Squares of differential operators for a quartic dispersion

(a) On the line, with p = −i d/dx, let H = p⁴ + (1/2)px²p + (1/2)p² + (1/2)x⁴ + x². Enclose E₀, the infimum of ⟨H⟩.
(b) As in (a), with H = p⁴ + (1/2)px²p + 3p² + (1/2)x⁴ + x².
(c) As in (a), with H = p⁴ + (1/2)px²p + 6p² + (1/2)x⁴ + x².

Bounds are rounded outwards (lower ones down, upper ones up). Gaps and percentages come from the rounded numbers as printed.

(a) H is real, so take ψ real. Products are reduced by parts: ∫fψψ′ = −½∫f′ψ², ∫fψ′ψ″ = −½∫f′ψ′² and ∫fψψ″ = ∫(½f″ψ² − fψ′²).

The squares
  ‖ψ″ − (1/4)x²ψ + (1/2)ψ‖² = ⟨p⁴ + (1/2)px²p − p² + (1/16)x⁴ − (1/4)x² − 1/4⟩
  (7/16)‖x²ψ − (2/7)ψ‖² = ⟨(7/16)x⁴ − (1/4)x² + 1/28⟩
  (3/2)‖ψ′ + xψ‖² = ⟨(3/2)p² + (3/2)x² − 3/2⟩
add up to ⟨H − 12/7⟩, so E₀ ≥ 12/7 > 1.714.

Mixing xψ′ into the squares does better:
  ‖ψ″ + (7/10)x²ψ + (41/30)xψ′ + (23/30)ψ‖² = ⟨p⁴ + (421/900)px²p − (29/10)p² + (49/100)x⁴ − (539/300)x² + 47/50⟩
  (1/100)‖x²ψ + xψ′ − (1/3)ψ‖² = ⟨(1/100)px²p + (1/100)x⁴ − (11/300)x² + 1/225⟩
  (1/45)‖xψ′ + ψ‖² = ⟨(1/45)px²p⟩
  (17/5)‖ψ′ + (31/34)xψ‖² = ⟨(17/5)p² + (961/340)x² − 31/10⟩
  (7/1020)‖xψ‖² = ⟨(7/1020)x²⟩
These add up to ⟨H − 97/45⟩, so E₀ ≥ 97/45 > 2.155.

The state e^(−x²/2) has ⟨p⁴⟩ = 3/4, ⟨px²p⟩ = 3/4, ⟨p²⟩ = 1/2, ⟨x⁴⟩ = 3/4 and ⟨x²⟩ = 1/2, so E₀ ≤ 3/4 + 3/8 + 1/4 + 3/8 + 1/2 = 9/4 = 2.25.

The state (1 − x²/12)e^(−x²/3) has ⟨p⁴⟩ = 371/681, ⟨px²p⟩ = 705/908, ⟨p²⟩ = 295/681, ⟨x⁴⟩ = 3537/3632 and ⟨x²⟩ = 525/908, so E₀ ≤ 371/681 + 705/1816 + 295/1362 + 3537/7264 + 525/908 = 48263/21792 < 2.215.

So 2.155 ≤ E₀ ≤ 2.215, a gap of 3.1% of the height above the least value of H's Weyl symbol (1.95). Numerically (uncertified) E₀ ≈ 2.2015. On the same scale the lower bounds 1.714 and 2.155 miss it by 25% and 2.4%, and the upper bounds 2.250 and 2.215 by 2.5% and 0.69%.

(b) The squares
  ‖ψ″ − (1/4)x²ψ + (3/4)ψ‖² = ⟨p⁴ + (1/2)px²p − (3/2)p² + (1/16)x⁴ − (3/8)x² + 1/16⟩
  (7/16)‖x²ψ − (5/7)ψ‖² = ⟨(7/16)x⁴ − (5/8)x² + 25/112⟩
  (9/2)‖ψ′ + (2/3)xψ‖² = ⟨(9/2)p² + 2x² − 3⟩
add up to ⟨H − 19/7⟩, so E₀ ≥ 19/7 > 2.714.

Mixing xψ′ into the squares does better:
  ‖ψ″ + (7/10)x²ψ + (41/30)xψ′ + (3/5)ψ‖² = ⟨p⁴ + (421/900)px²p − (77/30)p² + (49/100)x⁴ − (203/100)x² + 47/50⟩
  (1/100)‖x²ψ + xψ′ − 2ψ‖² = ⟨(1/100)px²p + (1/100)x⁴ − (7/100)x² + 3/50⟩
  (1/45)‖xψ′‖² = ⟨(1/45)px²p⟩
  (167/30)‖ψ′ + (124/167)xψ‖² = ⟨(167/30)p² + (7688/2505)x² − 62/15⟩
  (31/1002)‖xψ‖² = ⟨(31/1002)x²⟩
These add up to ⟨H − 47/15⟩, so E₀ ≥ 47/15 > 3.133.

The state e^(−3x²/8) has ⟨p⁴⟩ = 27/64, ⟨px²p⟩ = 3/4, ⟨p²⟩ = 3/8, ⟨x⁴⟩ = 4/3 and ⟨x²⟩ = 2/3, so E₀ ≤ 27/64 + 3/8 + 9/8 + 2/3 + 2/3 = 625/192 < 3.256.

So 3.133 ≤ E₀ ≤ 3.256, a gap of 4.1% of the height above the least value of H's Weyl symbol (2.98). Numerically (uncertified) E₀ ≈ 3.2333. On the same scale the lower bounds 2.714 and 3.133 miss it by 17% and 3.4%, and the upper by 0.76%.

(c) The squares
  ‖ψ″ − (1/4)x²ψ + (3/5)ψ‖² = ⟨p⁴ + (1/2)px²p − (6/5)p² + (1/16)x⁴ − (3/10)x² − 7/50⟩
  (7/16)‖x²ψ − (4/7)ψ‖² = ⟨(7/16)x⁴ − (1/2)x² + 1/7⟩
  (36/5)‖ψ′ + (1/2)xψ‖² = ⟨(36/5)p² + (9/5)x² − 18/5⟩
add up to ⟨H − 1259/350⟩, so E₀ ≥ 1259/350 > 3.597.

Mixing xψ′ into the squares does better:
  ‖ψ″ + (7/10)x²ψ + (41/30)xψ′ + (13/30)ψ‖² = ⟨p⁴ + (421/900)px²p − (67/30)p² + (49/100)x⁴ − (679/300)x² + 224/225⟩
  (1/100)‖x²ψ + xψ′ − (1/3)ψ‖² = ⟨(1/100)px²p + (1/100)x⁴ − (11/300)x² + 1/225⟩
  (1/45)‖xψ′ + (1/2)ψ‖² = ⟨(1/45)px²p − 1/180⟩
  (247/30)‖ψ′ + (12/19)xψ‖² = ⟨(247/30)p² + (312/95)x² − 26/5⟩
  (3/190)‖xψ‖² = ⟨(3/190)x²⟩
These add up to ⟨H − 757/180⟩, so E₀ ≥ 757/180 > 4.205.

The state e^(−x²/3) has ⟨p⁴⟩ = 1/3, ⟨px²p⟩ = 3/4, ⟨p²⟩ = 1/3, ⟨x⁴⟩ = 27/16 and ⟨x²⟩ = 3/4, so E₀ ≤ 1/3 + 3/8 + 2 + 27/32 + 3/4 = 413/96 < 4.303.

So 4.205 ≤ E₀ ≤ 4.303, a gap of 2.4% of the height above the least value of H's Weyl symbol (4.02). Numerically (uncertified) E₀ ≈ 4.2727. On the same scale the lower bounds 3.597 and 4.205 miss it by 17% and 1.7%, and the upper by 0.75%.